Local energies of the spin-1 XY J₁–J₂ chain with single-ion anisotropy

Each site n ∈ ℤ has a spin Sₙ of length 1 (ħ = 1), and

H = Σₙ [−SˣₙSˣₙ₊₁ − 0.5 SʸₙSʸₙ₊₁ − 1.5 SˣₙSˣₙ₊₂ − 0.75 SʸₙSʸₙ₊₂ + 2 (Sᶻₙ)²].

Bound the ground-state energy per site, e, by Barta's inequality with Jastrow functions.

Bounds are rounded outwards (lower ones down, upper ones and ⟨H⟩ up). Gaps come from the printed bounds.

No off-diagonal element in the z basis is positive. The ground state is then nonnegative, so for any ψ > 0, e is an average of the local energy Hψ/ψ per site over configurations, and at least its minimum. For spins of length s and z component m, put ψ = φ Π √binomial(2s, s + m). A step from m to m ± 1 then contributes s ∓ m in place of a square root. In patterns, +, 0 and − are m = 1, 0 and −1.

For φ = 1 the local energy is 0.75 on the repeated pattern +, −2.5 on 0, −1.125 on +0, −0.25 on +−, −2 on +000 and −1.875 on +0−0, and a search of all patterns finds nothing lower than −2.5.

For φ = Πₙ u^((Sᶻₙ)²), lowering Sᶻₙ and lowering Sᶻₙ₊₁ multiplies φ by u^(−2Sᶻₙ − 2Sᶻₙ₊₁ + 2); lowering Sᶻₙ and raising Sᶻₙ₊₁, by u^(−2Sᶻₙ + 2Sᶻₙ₊₁ + 2); lowering Sᶻₙ and lowering Sᶻₙ₊₂, by u^(−2Sᶻₙ − 2Sᶻₙ₊₂ + 2); lowering Sᶻₙ and raising Sᶻₙ₊₂, by u^(−2Sᶻₙ + 2Sᶻₙ₊₂ + 2) (with the values before the move).

pattern | local energy | at u = 9/10
+ | 2 − 1.25u⁻² | 0.4568
0 | −2.5u² | −2.0250
+0 | −0.375u⁻² − 0.75u² | −1.0705
+− | 2 − 2.25u⁻² | −0.7778
++−− | 2 − 3.25u⁻² | −2.0123
+0−0 | −1.125u⁻² − 0.75u² | −1.9964

Each piece of the local energy depends on at most three consecutive spins, so a configuration is a path through overlapping words, and the lowest is a cycle. The table shows a few, including the lowest from a search of them all, the pattern 0, so e ≥ −2.025.

A matrix-product state of bond dimension 32 gives e ≤ −1.631. Each row below optimizes one factor for every product of z components of its type and of even degree. The factors printed above were simplified, so a row of the same type can do better. A gap is the distance to −1.631 as a fraction of that bound's depth below the infinite-temperature energy of 4/3.

products | factors | e ≥ | gap | some lowest patterns | ⟨H⟩ in ψ | time
one site | 1 | −2.021 | 13% | 0, ++−− | −1.577 | 0.01 s
pairs, distance ≤ 1 | 2 | −2.009 | 13% | 0, ++−−, ++−0+−−+0− | −1.569 | 0.02 s
pairs, distance ≤ 2 | 3 | −1.771 | 4.7% | 0, ++−−, +++−−− | −1.6238 | 0.05 s
pairs, distance ≤ 3 | 4 | −1.762 | 4.4% | 0, +++−−−, ++−+−− | −1.6264 | 0.2 s
degree ≤ 4, distance ≤ 2 | 8 | −1.713 | 2.8% | 0, +−, +000− | −1.6276 | 0.09 s
degree ≤ 4, distance ≤ 3 | 17 | −1.700 | 2.3% | 0, +0−, +000− | −1.6292 | 0.9 s

So local energies and that state give −1.700 ≤ e ≤ −1.631. The lower bound comes from the optimized factors of the row “degree ≤ 4, distance ≤ 3”, by a separate certificate that is not printed. For comparison, locally translation-invariant density matrices on four spins give e ≥ −1.681 (0.07 s), a gap of 0.050, which is 1.4 times narrower than the 0.069 of local energies. Altogether, with those density matrices, −1.681 ≤ e ≤ −1.631.